Error bounds on the π population of C4 in chromone

Chromone, C₉H₆O₂, has the SMILES O=c1ccoc2ccccc12, whose order numbers its heavy atoms. It is held planar, with these (y, z) in Å: O1 (−2.20, 1.93), C2 (−1.02, 1.61), C3 (0.09, 2.57), C4 (1.37, 2.16), O5 (1.76, 0.87), C6 (0.80, −0.11), C7 (1.25, −1.44), C8 (0.32, −2.46), C9 (−1.06, −2.18), C10 (−1.49, −0.86), C11 (−0.57, 0.19). Hydrogens lie on the outer bisectors, with C–H = 1.09 Å. Ĥ is the Coulomb Hamiltonian of 8 of its 12 valence π electrons (68 electrons in all are frozen) in 8 orbitals: π₃² π₄² π₅² π₆² of Hartree–Fock (RHF) in 6-31G, and the lowest 4 of the 5 virtual π combinations closest to the STO-3G space. Its rounded integrals define a finite-basis problem, not the continuum one. Energies are in mEh, with totals counted from E(RHF) = −493.823 Eh. The Fock levels are π₃ −509, π₄ −388 (32% on C3), π₅ −361 (29% on C11), π₆ −336 (24% on C9), π₇ 140 (24% on C2), π₈ 194 (26% on C6), π₉ 227 and π₁₀ 346 (24% on C2). Percentages are uncertified weights of orbitals on atoms and, below, of vectors in excitations i → a of the RHF determinant (only the largest are listed).

ψ is the lowest of 1764 ¹A′ states (in Cs), and A is the π population of C4, the number of electrons in its atomic orbital. Operators are projected on these states. Atomic orbitals are the valence STO-3G functions, projected on all valence π orbitals, inactive ones included, and Löwdin-orthogonalized. Enclose ⟨A⟩ in ψ from the means E, a and standard deviations σ, Δ of Ĥ, A in trial states φ: configuration interaction with at most a given number of unpaired electrons, the seniority. A sharp floor under the second level may be used. Bounds are rounded outwards. Widths are taken from the printed bounds; other table entries, intermediate steps and diagnostics use unrounded values.

As an exception, ratios quoted in the text come from the printed numbers. Bounds on sin θ are rounded up, and the worst-case cos θ down.

The one-electron matrix of A has the rounded eigenvalues 0 (×7), 0.847, and the frozen electrons add 0.267. Filling the unrounded ones from either end with 4 pairs gives A₋ = 0.26 ≤ A ≤ A₊ = 1.97. Shell by shell, RHF gives 0.2674 (frozen electrons) + 2×0.0552 (π₃) + 2×0.2552 (π₄) + 2×0.0044 (π₅) + 2×0.0147 (π₆) ≈ 0.926. The determinant's Δ² = 2×0.209² (π₄ → π₇) + 2×0.173² (π₄ → π₉) + 2×0.172² (π₄ → π₈) + 2×0.170² (π₄ → π₁₀) + 2×0.0971² (π₃ → π₇) + 2×0.0804² (π₃ → π₉) + … ≈ 0.584², and its σ² = 227² is 5.4% π₅ π₆ → π₈ π₉, 4.6% π₅ π₆ → π₇ π₈ and 4.5% π₅² → π₉². The second ¹A′ level (47% π₆ → π₇), rounded down, is β = 196. A verified Cholesky factorization of Ĥ − β plus a rank-one term proves that only ψ lies below it (this step needs the whole matrix, and is not timed below).

Write ψ = φ cos θ + χ sin θ, with χ ⊥ φ. Any admixture of levels above β adds to the spread of φ's energy, so (Temple, Eckart) tan θ ≤ σ/(β − E), which for seniority 0 is 200.1/(196 + 18.4): at worst, sin θ = 0.683 and cos θ = 0.7304. If B ⪰ 0 has mean b in φ, Cauchy–Schwarz gives ⟨B⟩ ≥ ⟨ψ|B|φ⟩²/b ≥ (b cos θ − Δ sin θ)²/b for a positive bracket (Weinhold). Here a = 0.929 and Δ = 0.5677. For B = A − 0.26 the bracket is 0.669×0.7304 − 0.5677×0.683 = 0.101, so ⟨A⟩ ≥ 0.26 + 0.101²/0.669 ≈ 0.27. For B = 1.97 − A the bracket is 1.041×0.7304 − 0.5677×0.683 = 0.373, so ⟨A⟩ ≤ 1.97 − 0.373²/1.041 ≈ 1.84.

The same steps for each trial state, with the milliseconds taken to find it, give:
φ | dimension | ms | E | σ | a | Δ | sin θ ≤ | lower | upper
RHF | 1 | <0.1 | 0.0 | 227 | 0.926 | 0.584 | 0.757 | A₋ | 1.92
seniority 0 | 70 | 0.5 | −18.4 | 200 | 0.929 | 0.568 | 0.683 | 0.27 | 1.84
seniority 2 | 630 | 23 | −34.2 | 168 | 0.940 | 0.536 | 0.589 | 0.34 | 1.72
seniority 4 | 1470 | 330 | −66.7 | 35.3 | 0.955 | 0.499 | 0.134 | 0.81 | 1.11
seniority 6 | 1750 | 530 | −67.3 | 12.0 | 0.956 | 0.497 | 0.0456 | 0.910 | 1.003

Every interval contains the RHF value, 0.9264, so the direction of the correlation shift is not decided. The width at seniority 6 is 3.1 times 0.0298, the distance from RHF's 0.9264 to the uncertified true 0.9562.

Diagonalization (uncertified) gives E₀ = −67.42 and ⟨A⟩ = 0.9562, and locates the slack. For some of the trial states, the table compares the bound on sin θ that an exact E₀ would allow with the true value, and then shows what the error χ is made of and how much it changes ⟨A⟩:
φ | E − E₀ | Eckart's √((E − E₀)/(β − E₀)) | true sin θ | χ | cosine of χ and (A − a)φ | linear term, sin 2θ ⟨χ, Aφ⟩ | ⟨A⟩ − a
seniority 0 | 49 | 0.44 | 0.26 | 94% doubles | 0.077 | 0.021 | 0.028
seniority 2 | 33 | 0.36 | 0.21 | 94% doubles | 0.053 | 0.011 | 0.017
seniority 4 | 0.76 | 0.054 | 0.023 | 69% quadruples | 0.055 | 0.0012 | 0.0013
seniority 6 | 0.081 | 0.018 | 0.0069 | 97% quadruples | 0.016 | 0.00011 | 0.00012

At seniority 2, the bound on sin θ is 2.8 times the truth: it allows for an error only 263 above E₀, while the root-mean-square excitation is 831. For seniority 2, (A − a)φ is 96% singles and χ mainly doubles, and taking the two as parallel overstates the linear term 19-fold.

With seniority 6's sin θ ≤ 0.0456, the same quantity at some other places is bounded too:
place | range | RHF | a | Δ | lower | upper
O1 | [0.69, 1.95] | 1.395 | 1.385 | 0.398 | 1.347 | 1.422
C2 | [0.67, 1.8] | 0.781 | 0.791 | 0.242 | 0.769 | 0.815
C3 | [0.13, 1.93] | 1.1 | 1.08 | 0.545 | 1.02 | 1.13
O5 | [1.419, 1.969] | 1.786 | 1.789 | 0.168 | 1.772 | 1.805
C6 | [0.3, 1.73] | 0.984 | 0.992 | 0.452 | 0.949 | 1.034
C7 | [0.05, 1.8] | 1.04 | 1.03 | 0.542 | 0.97 | 1.08
C8 | [0.02, 1.8] | 0.95 | 0.96 | 0.552 | 0.90 | 1.01

This proves the order C2 < {C8, C4, C6, C7, C3} < O1 < O5.